Interstitial ordering on the NbO net, with V₁, V₂, V₃ and V₄′

The infinite NbO net consists of the integer points (x, y, z) with one or two odd coordinates, with metric R² = x² + y² + z². Each site has an occupation n = 0 or 1, and H = Σ V nᵢnⱼ, counting each pair once, with couplings labelled by symmetry class. The particles model guest atoms in the octahedral holes of a bcc metal, ignoring any lower symmetry of the host.

class | R² | example | pairs per site
1 | 1 | (1,0,0) to (1,1,0) | 2
2 | 2 | (1,0,0) to (0,1,0) | 4
3 | 3 | (1,1,0) to (0,0,1) | 4
4′ | 4 | (−1,0,0) to (1,0,0), no site at its midpoint | 1

Bound the least energy per site E₀ at each filling θ from 0 to 1/3, for (V₁, V₂, V₃, V₄′) = (4, 3, 2, 4).

With spatial averages θ = ⟨n⟩ and P = ⟨nᵢnⱼ⟩, the energy per site is E = 2V₁P₁ + 4V₂P₂ + 4V₃P₃ + V₄′P₄′. An inequality that holds in every state of a small cluster can be averaged over all the cluster's symmetry images. That makes it a linear constraint on these moments in any configuration, periodic or not. Below, a, b, c, … are the values on a cluster's sites, in order, and brackets give the classes of their pairs. Coexisting domains of two structures attain the chord between their points (θ, E). Kanamori's method proves a chord to be E₀ by writing E minus the chord as a sum of nonnegative terms.

For (4, 3, 2, 4), E = 8P₁ + 12P₂ + 8P₃ + 4P₄′. A search of periodic cells suggests these structures, with moments (θ, P₁, P₂, P₃, P₄′):
I: the empty lattice; (0, 0, 0, 0, 0); E = 0
II: particles only at (0,0,1), (0,1,3), with periods (0,2,0), (2,0,2), (2,0,−2) (12-site cell); (1/6, 0, 0, 0, 0); E = 0
III: particles only at (0,3,−1), (0,1,0), (0,0,1), (0,2,1), (0,3,1), (0,1,2), (0,3,3), (0,1,4), (1,1,4), (1,3,4), with periods (2,2,0), (2,−2,0), (0,0,6) (36-site cell); (5/18, 1/18, 1/18, 0, 0); E = 10/9
IV: particles only at (1,0,0), (0,0,1), (3,0,1), (2,1,1), (0,2,1), (1,2,1), (1,0,2), (0,1,3), with periods (2,2,2), (2,−2,2), (−2,2,2) (24-site cell); (1/3, 1/24, 1/12, 1/12, 0); E = 2

Chord I–II is exact, as E = 8P₁ + 12P₂ + 8P₃ + 4P₄′ ≥ 0.
On the regular octahedron a (0,0,−1), b (0,−1,0), c (−1,0,0), d (1,0,0), e (0,1,0), f (0,0,1) [ab, ac, ad, ae, bc, bd, bf, ce, cf, de, df, ef in class 2; af, be, cd in 4′], the integer N = a+b+c+d+e+f has ⟨N⟩ = 6θ and ⟨N²⟩ = 6θ + 24P₂ + 6P₄′, so (N−1)(N−2) ≥ 0 gives L₁ = 1 − 6θ + 12P₂ + 3P₄′ ≥ 0.
On the octahedron a (1,0,0), b (0,1,0), c (1,1,0), d (0,0,1), e (1,0,1), f (0,1,1) [ac, ae, bc, bf, de, df in 1; ab, ad, bd, ce, cf, ef in 2; af, be, cd in 3], N = a+b+c+d+e+f has ⟨N⟩ = 6θ and ⟨N²⟩ = 6θ + 12P₁ + 12P₂ + 6P₃, so (N−1)(N−2) ≥ 0 gives L₂ = 1 − 6θ + 6P₁ + 6P₂ + 3P₃ ≥ 0.
Chord II–III is exact, as E − (10θ − 5/3) = (1/3)L₁ + (4/3)L₂ + 4P₃ + 3P₄′ ≥ 0.
On a (0,−1,−1), b (−1,0,−1), c (0,0,−1), d (−1,−1,0), e (0,−1,0), f (−1,0,0), g (1,0,0), k (0,1,0), l (1,1,0), m (0,0,1), o (1,0,1), p (0,1,1), r (2,1,1), s (1,2,1), t (2,2,1), u (1,1,2), v (2,1,2), w (1,2,2), add these lines, whose means follow the arrows:
  −(a + b + d + t + v + w) − 3(c + e + f + g + k + l + m + o + p + r + s + u) → −42θ
  ac + ae + bc + bf + de + df + gl + go + kl + kp + mo + mp + rt + rv + st + sw + uv + uw → 18P₁
  2(ce + cf + ef + rs + ru + su) + cg + ck + eg + em + fk + fm + gk + gm + km + lo + lp + lr + ls + op + or + ou + ps + pu → 30P₂
  af + ag + be + bk + cd + cl + dm + eo + fp + gp + gr + ko + ks + lm + lt + mu + ov + pw + rw + sv + tu → 21P₃
  cm + ek + fg + lu + os + pr → 6P₄′
Over 2¹⁸ states the least sum is −9, so L₃ = 3 − 14θ + 6P₁ + 10P₂ + 7P₃ + 2P₄′ ≥ 0.
Chord III–IV is exact, as E − (16θ − 10/3) = (1/3)L₂ + L₃ + 2P₄′ ≥ 0.

So at chemical potential μ the ground state has θ = 1/6 for 0 < μ < 10 and θ = 5/18 for 10 < μ < 16. A linear program at fixed θ also bounds E₀, starting from the range that the one-site moment leaves each term alone (Fréchet's inequalities). The table gives its bound at the θ of II, III and IV as larger clusters are admitted, and the worst gap there, relative to the 14/9 by which IV beats a random arrangement with the same θ, which has E = 32/9.

θ | 1/6 | 5/18 | 1/3 | gap
each term alone (Fréchet) | 0 | 0 | 0 | 129%
plus L on ≤ 6 sites | 0 | 10/9 | 5/3 | 21%
plus L on ≤ 18 sites | 0 | 10/9 | 2 | 0

The searches whose results were kept took 1 s.